Testing a local energy checked on a grid for a quadratic-plus-sextic potential in four dimensions

(a) A particle in four dimensions has H = −∇² + V with V = r⁶/4 + r²/4 (ħ²/2m = 1). E₀ is its lowest energy with angular momentum ℓ = 2. Writing ψ = r²Yf(r), with Y a spherical harmonic, makes f a radial function in 8 dimensions, with ∇²f = f″ + 7f′/r and weight r⁷. Let C be the least value of Hξ/ξ at r = 1, 2 and 3, where ξ > 0 stands for f and has −ξ′/ξ = r² + 2/r. Prove or refute the claim E₀ ≥ C.
(b) As in (a), with V = r⁶/4 + 2r² and −ξ′/ξ = r²/2 + 3.
(c) As in (a), with V = r⁶/4 + 4r² and −ξ′/ξ = r² + 2.

Bounds are rounded outwards (lower ones down, upper ones up). Gaps and percentages come from the rounded numbers as printed.

(a) The local energy is r⁶/4 + r²/4 + (9r + 12/r²) − (r⁴ + 4r + 4/r²) = r⁶/4 − r⁴ + r²/4 + 5r + 8/r², with the values
  r = 1: 1/4 − 1 + 1/4 + 5 + 8 = 25/2
  r = 2: 16 − 16 + 1 + 10 + 2 = 13
  r = 3: 729/4 − 81 + 9/4 + 15 + 8/9 = 2149/18
so C = 25/2 = 12.5. But at r = 3/2 it is 729/256 − 81/16 + 9/16 + 15/2 + 32/9 = 21665/2304, which is lower, so Barta's inequality with ξ does not give C.

The state f = e^(−ar²/2) has ⟨rⁿ⁺²⟩/⟨rⁿ⟩ = (n + 8)/(2a), and kinetic energy 4a. So ⟨H⟩ = 4a + 30/a³ + 1/a, which has a minimum near a = 2.21, and a = 2 gives E₀ ≤ 8 + 15/4 + 1/2 = 49/4 = 12.25. That is less than C, so the claim is false.

A valid lower bound. For real W(r), integrating ‖f′ + Wf‖² by parts gives H = A†A + U, with A = d/dr + W and U = V + div W − W², where div W = W′ + 7W/r (it is enough to treat f that vanish near r = 0). As A†A ≥ 0, E₀ ≥ inf U, and a number lies under U if the difference can be written with no negative term. With W = br² + a/r, U = r⁶/4 − b²r⁴ + r²/4 + (9b − 2ab)r + (6a − a²)/r², and inf U is largest near a = 0.515 and b = 1.24. For W = 37r²/30 + 8/(15r),
  div W = 111r/10 + 16/(5r²) and W² = 1369r⁴/900 + 296r/225 + 64/(225r²)
  U = r⁶/4 − 1369r⁴/900 + r²/4 + 4403r/450 + 656/(225r²)
  r²(U − 291/25) = r⁸/4 − 1369r⁶/900 + r⁴/4 + 4403r³/450 − 291r²/25 + 656/225 = (r − 1)²[r(r − 8/5)²(r³/4 + 13r²/10 + 1237r/450 + 7709/2250) + (19427/22500)(r − 9/5)² + 1046r/28125 + 4961/656250] + (16/875)(r − 59/24)² ≥ 0
so E₀ ≥ 291/25 = 11.64.

So 11.64 ≤ E₀ ≤ 12.25, a gap of 5.2% of the height above the bottom of the well. Numerically (uncertified) E₀ ≈ 11.826. On the same scale the lower bound misses it by 1.6%, and the upper by 3.6%. C = 12.5 lies above the numerical E₀ by 5.7% of that scale.

(b) The local energy is r⁶/4 + 2r² + (9r/2 + 21/r) − (r⁴/4 + 3r² + 9) = r⁶/4 − r⁴/4 − r² + 9r/2 − 9 + 21/r, with the values
  r = 1: 1/4 − 1/4 − 1 + 9/2 − 9 + 21 = 31/2
  r = 2: 16 − 4 − 4 + 9 − 9 + 21/2 = 37/2
  r = 3: 729/4 − 81/4 − 9 + 27/2 − 9 + 7 = 329/2
so C = 31/2 = 15.5. But at r = 3/2 it is 729/256 − 81/64 − 9/4 + 27/4 − 9 + 14 = 2837/256, which is lower, so Barta's inequality with ξ does not give C.

The state f = e^(−ar²/2) has ⟨rⁿ⁺²⟩/⟨rⁿ⟩ = (n + 8)/(2a), and kinetic energy 4a. So ⟨H⟩ = 4a + 30/a³ + 8/a, which has a minimum near a = 2.42, and a = 5/2 gives E₀ ≤ 10 + 48/25 + 16/5 = 378/25 = 15.12. That is less than C, so the claim is false.

A valid lower bound. With W = br² + a, U = r⁶/4 − b²r⁴ + (2 − 2ab)r² + 9br − a² + 7a/r, and inf U is largest near a = 0.874 and b = 1.20. For W = 59r²/50 + 9/10,
  div W = 531r/50 + 63/(10r) and W² = 3481r⁴/2500 + 531r²/250 + 81/100
  U = r⁶/4 − 3481r⁴/2500 − 31r²/250 + 531r/50 − 81/100 + 63/(10r)
  r(U − 741/50) = r⁷/4 − 3481r⁵/2500 − 31r³/250 + 531r²/50 − 1563r/100 + 63/10 = (r − 3/2)²[(r − 1)²(r³/4 + 5r²/4 + 34351r/13500 + 34157/13500) + (1/2)(r − 7/10)² + 11r/4500 + 671/27000] + 157r⁵/270000 + 89r⁴/18000 ≥ 0
so E₀ ≥ 741/50 = 14.82.

So 14.82 ≤ E₀ ≤ 15.12, a gap of 2.0% of the height above the bottom of the well. Numerically (uncertified) E₀ ≈ 14.961. On the same scale the lower bound misses it by 0.94%, and the upper by 1.1%. C = 15.5 lies above the numerical E₀ by 3.6% of that scale.

(c) The local energy is r⁶/4 + 4r² + (9r + 14/r) − (r⁴ + 4r² + 4) = r⁶/4 − r⁴ + 9r − 4 + 14/r, with the values
  r = 1: 1/4 − 1 + 9 − 4 + 14 = 73/4
  r = 2: 16 − 16 + 18 − 4 + 7 = 21
  r = 3: 729/4 − 81 + 27 − 4 + 14/3 = 1547/12
so C = 73/4 = 18.25. But at r = 3/2 it is 729/256 − 81/16 + 27/2 − 4 + 28/3 = 12763/768, which is lower, so Barta's inequality with ξ does not give C.

The state f = e^(−ar²/2) has ⟨rⁿ⁺²⟩/⟨rⁿ⟩ = (n + 8)/(2a), and kinetic energy 4a. So ⟨H⟩ = 4a + 30/a³ + 16/a, which has a minimum near a = 2.67, and a = 8/3 gives E₀ ≤ 32/3 + 405/256 + 6 = 14015/768 < 18.2487. That is less than C, so the claim is false.

A valid lower bound. With W = ar, U = r⁶/4 + (4 − a²)r² + 8a, and inf U is largest near a = 2.45. For W = 5r/2,
  div W = 20 and W² = 25r²/4
  U = r⁶/4 − 9r²/4 + 20
  U − 87/5 = r⁶/4 − 9r²/4 + 13/5 = (r² − 7/4)²(r²/4 + 41/64) + (15/64)(r² − 33/20)² ≥ 0
so E₀ ≥ 87/5 = 17.4.

So 17.4000 ≤ E₀ ≤ 18.2487, a gap of 4.7% of the height above the bottom of the well. Numerically (uncertified) E₀ ≈ 18.17178. On the same scale the lower bound misses it by 4.2%, and the upper by 0.42%. C = 18.25 lies above the numerical E₀ by 0.43% of that scale.